Free energy of the spin-½ Ising antiferromagnet in a tilted field on the edge-decorated cubic lattice at T = 3

The infinite edge-decorated cubic lattice has sites A, B, C and D in each cell (x,y,z). The bonds are A–C, A–C(0,0,−1), B–C, B–C(−1,0,0), C–D, C–D(0,−1,0) and their translates, where a bare letter means cell 0. Each site has Pauli matrices X, Y, Z, and H is the sum of ZᵢZⱼ over bonds and −Xᵢ − Zᵢ over sites. Bound f = −T ln tr e^(−H/T) per site.

Bounds are rounded outwards (lower ones down, upper ones up). Gaps and their scale Δ come from the printed numbers, and Δ is rounded up.

Cover the lattice with copies of a tile of N sites. The product of their Gibbs states gives Nf ≤ −T ln tr e^(−H_tile/T) + ⟨cut bonds⟩ (Gibbs–Bogoliubov). For a lower bound, put bonds related by H's symmetries in one class, and divide each coupling in the tile by the share of its class that the tiles keep. H is then the mean of that tiling's symmetric images, and as f is concave in H, Nf is at least the scaled tile's free energy.

The tile 1 = A, 2 = B, 3 = C, 4 = D has these levels.
−6.036, −4.020, −2.604 (×2), −1.972, −1.381, −1 (×2), 0.110 (×2), 0.222, 1.739, 3.494 (×2), 3.600, 7.847
With them unrounded, the trace is e^(2.01) + e^(1.34) + 2e^(0.87) + e^(0.66) + e^(0.46) + … ≈ 26.781, and the cut bonds add 0.0256, so f ≤ −2.4593. Scaling 1–3, 2–3, 3–4 by 2 makes the trace e^(2.87) + e^(1.79) + 2e^(0.99) + e^(0.98) + 2e^(2/3) + … ≈ 40.811, so f ≥ −2.7818.

These are the bounds from the most compact tiles found, with times that leave out that search.
N | bonds kept | f ≥ | f ≤ | time
4 | 3 of 6 | −2.7818 | −2.4593 | 0.02 s
8 | 7 of 12 | −2.7334 | −2.4844 | 0.07 s

Now order the sites by z, then y, then x, then letter. Give each a shield, a few earlier sites, and let h be its bonds to earlier sites plus its field. By strong subadditivity, f is at least the mean over sites of ⟨h⟩ − T[S(site and shield) − S(shield)]. Each term alone is at least −T ln λmax(R), where R is e^(−h/T) traced over the site.
A has the earlier neighbour C(0,0,−1), and R has eigenvalues 2.112, 2.582. Its shield then grows by D(0,−1,0), C(−1,0,0), D(1,−1,0).
B has the earlier neighbour C(−1,0,0), and R has eigenvalues 2.112, 2.582. Its shield then grows by A, D(0,−1,0), D(1,−1,0).
C has the earlier neighbours B, A, D(0,−1,0), and R has eigenvalues 2.112 (×3), 2.582 (×4), 4.206. Its shield then grows by D(1,−1,0).
D has the earlier neighbour C, and R has eigenvalues 2.112, 2.582. Its shield then grows by C(0,1,−1), D(−1,0,0), C(0,2,−1).
So −(3/4) ln(2.582 × 2.582 × 4.206 × 2.582) gives f ≥ −3.22. The Markov entropy decomposition instead minimizes that mean over density matrices that agree wherever their images under H's symmetries overlap, with shields grown to k sites. Its gap to the best tiling's f ≤ −2.4844 is given relative to Δ = 0.532, the most that the best lower bound lets f lie below −T ln 2.
k | unknown averages | f ≥ | gap/Δ | time
1 | 45 | −2.6898 | 39% | 0.1 s
2 | 82 | −2.6202 | 26% | 0.1 s
3 | 263 | −2.6171 | 25% | 1 s
4 | 1581 | −2.6106 | 24% | 13 s

These are some uncertified averages in the density matrices that attain those bounds, with a dash where none of them holds the sites.
average | k = 1 | k = 2 | k = 4
⟨ZZ⟩ on A, C | −0.467 | −0.425 | −0.408
⟨X⟩ on A | 0.269 | 0.279 | 0.280
⟨Z⟩ on A | 0.377 | 0.434 | 0.443
⟨X⟩ on C | 0.248 | 0.247 | 0.253
⟨Z⟩ on C | −0.267 | −0.358 | −0.363
⟨ZZ⟩ on A, D(0,−1,0) | 0.926 | 0.344 | 0.293
⟨ZZ⟩ on C(0,0,−1), D(0,−1,0) | – | −0.420 | −0.304
⟨ZZ⟩ on C, C(0,1,−1) | – | 0.936 | 0.579

With translations as the only lattice symmetry, k = 2 gives −2.6673. For comparison, the high-temperature series −T ln 2 − (7/4)T⁻¹ + (3/2)T⁻² − (85/24)T⁻³ is no bound. It is set beside the bounds on f here.
T | k = 2 ≥ | tiles ≤ | series
12 | −8.456 | −8.428 | −8.455
6 | −4.427 | −4.369 | −4.425
3 | −2.621 | −2.484 | −2.627
3/2 | −2.171 | −1.899 | −2.589
3/4 | −2.149 | −2.026 | −8.582